A particle on two fused pentagons with four leads

A particle hops with amplitude −1 along the bonds 1–2, 1–5, 1–8, 2–3, 3–4, 4–5, 5–6, 6–7, 7–8, and along semi-infinite chains: one at site 1 and three at site 8. The graph's sites have energies ε, and the chains' sites 0. Is the bottom of the spectrum, E₀, a bound state below the band edge −2?
  (a) ε = (0, 0, 0, −1, 0, 0, 0, −1)
  (b) ε = (−1, −1, −1, 1, 0, 0, 1, 0)
  (c) ε = (0, 0, 0, 0, 0, 0, 0, 0)
  (d) ε = (0, 1, 2, 0, 0, 0, 2, 1)

Bounds are rounded outwards (lower ones down, upper ones up). Percentages come from the rounded numbers as printed.

(a) No hopping is positive, so for any positive ψ, H minus the ratios Hψ/ψ is a sum of squares. The least ratio is therefore a lower bound, even if ψ is not normalizable. Let ψ change by a factor x with each step out along a chain, where the ratio is then −x − 1/x. With x = 4/11 and ψ = (16, 7, 5, 8, 10, 7, 11, 27), Hψ on the graph is
  −7 − 10 − 27 − 64/11 = −548/11, −16 − 5 = −21, −7 − 8 = −15, −8 − 5 − 10 = −23, −16 − 8 − 7 = −31, −10 − 11 = −21, −7 − 27 = −34, −27 − 16 − 11 − 324/11 = −918/11
The least ratio is −137/44 there and −137/44 outside, so E₀ ≥ −137/44 ≥ −3.1137.

For an upper bound, take x = 1/3 and ψ = (5, 2, 1, 2, 3, 2, 3, 8). A chain at site i has the amplitudes ψᵢx, ψᵢx², …, which add ψᵢ²x²/(1 − x²) to the squared norm and −2ψᵢ²x/(1 − x²) to the energy. Over the chains Σψᵢ² = 217, so ⟨H⟩ = [−2(10 + 15 + 40 + 2 + 2 + 6 + 6 + 6 + 24) − 4 − 64 − 217·(3/4)]/[120 + 217·(1/8)] = −3622/1177 ≤ −3.0773. As that is below −2, the particle binds.

Hence −3.1137 ≤ E₀ ≤ −3.0773, a gap of 3.4% of the trial state's binding energy (3.0773 − 2 = 1.0773). Numerically (uncertified) E₀ ≈ −3.0873, so the lower bound has 73% of the slack.

(b) With x = 3/8 and ψ = (21, 14, 9, 5, 10, 5, 5, 13), Hψ is
  −21 − 14 − 10 − 13 − 63/8 = −527/8, −14 − 21 − 9 = −44, −9 − 14 − 5 = −28, 5 − 9 − 10 = −14, −21 − 5 − 5 = −31, −10 − 5 = −15, 5 − 5 − 13 = −13, −21 − 5 − 117/8 = −325/8
The least ratio is −22/7 there and −73/24 outside, so E₀ ≥ −22/7 ≥ −3.1429.

For an upper bound, take x = 1/3 and ψ = (9, 6, 4, 2, 4, 2, 2, 5). Over the chains Σψᵢ² = 156, so ⟨H⟩ = [−2(54 + 36 + 45 + 24 + 8 + 8 + 8 + 4 + 10) − 81 − 36 − 16 + 4 + 4 − 156·(3/4)]/[186 + 156·(1/8)] = −424/137 ≤ −3.0948. As that is below −2, the particle binds.

Hence −3.1429 ≤ E₀ ≤ −3.0948, a gap of 4.4% of the trial state's binding energy (3.0948 − 2 = 1.0948). Numerically E₀ ≈ −3.1015, so the lower bound has 86% of the slack.

(c) With x = 4/9 and ψ = (24, 12, 8, 9, 16, 11, 14, 27), Hψ is
  −12 − 16 − 27 − 32/3 = −197/3, −24 − 8 = −32, −12 − 9 = −21, −8 − 16 = −24, −24 − 9 − 11 = −44, −16 − 14 = −30, −11 − 27 = −38, −24 − 14 − 36 = −74
The least ratio is −11/4 there and −97/36 outside, so E₀ ≥ −11/4 = −2.75.

For an upper bound, take x = 3/7 and ψ = (6, 3, 2, 2, 4, 3, 4, 7). Over the chains Σψᵢ² = 183, so ⟨H⟩ = [−2(18 + 24 + 42 + 6 + 4 + 8 + 12 + 12 + 28) − 183·(21/20)]/[143 + 183·(9/40)] ≤ −2.7156. As that is below −2, the particle binds.

Hence −2.75 ≤ E₀ ≤ −2.7156, a gap of 4.8% of the trial state's binding energy (2.7156 − 2 = 0.7156). Numerically E₀ ≈ −2.7192, so the lower bound has 90% of the slack.

(d) With x = 6/11 and ψ = (29, 10, 5, 12, 23, 13, 8, 21), Hψ is
  −10 − 23 − 21 − 174/11 = −768/11, 10 − 29 − 5 = −24, 10 − 10 − 12 = −12, −5 − 23 = −28, −29 − 12 − 13 = −54, −23 − 8 = −31, 16 − 13 − 21 = −18, 21 − 29 − 8 − 378/11 = −554/11
The least ratio is −768/319 there and −157/66 outside, so E₀ ≥ −768/319 ≥ −2.4076.

For an upper bound, take x = 1/2 and ψ = (8, 3, 1, 3, 6, 3, 2, 6). Over the chains Σψᵢ² = 172, so ⟨H⟩ = [−2(24 + 48 + 48 + 3 + 3 + 18 + 18 + 6 + 12) + 9 + 2 + 8 + 36 − 172·(4/3)]/[168 + 172·(1/3)] = −1603/676 ≤ −2.3713. As that is below −2, the particle binds.

Hence −2.4076 ≤ E₀ ≤ −2.3713, a gap of 9.8% of the trial state's binding energy (2.3713 − 2 = 0.3713). Numerically E₀ ≈ −2.3808, so the lower bound has 74% of the slack.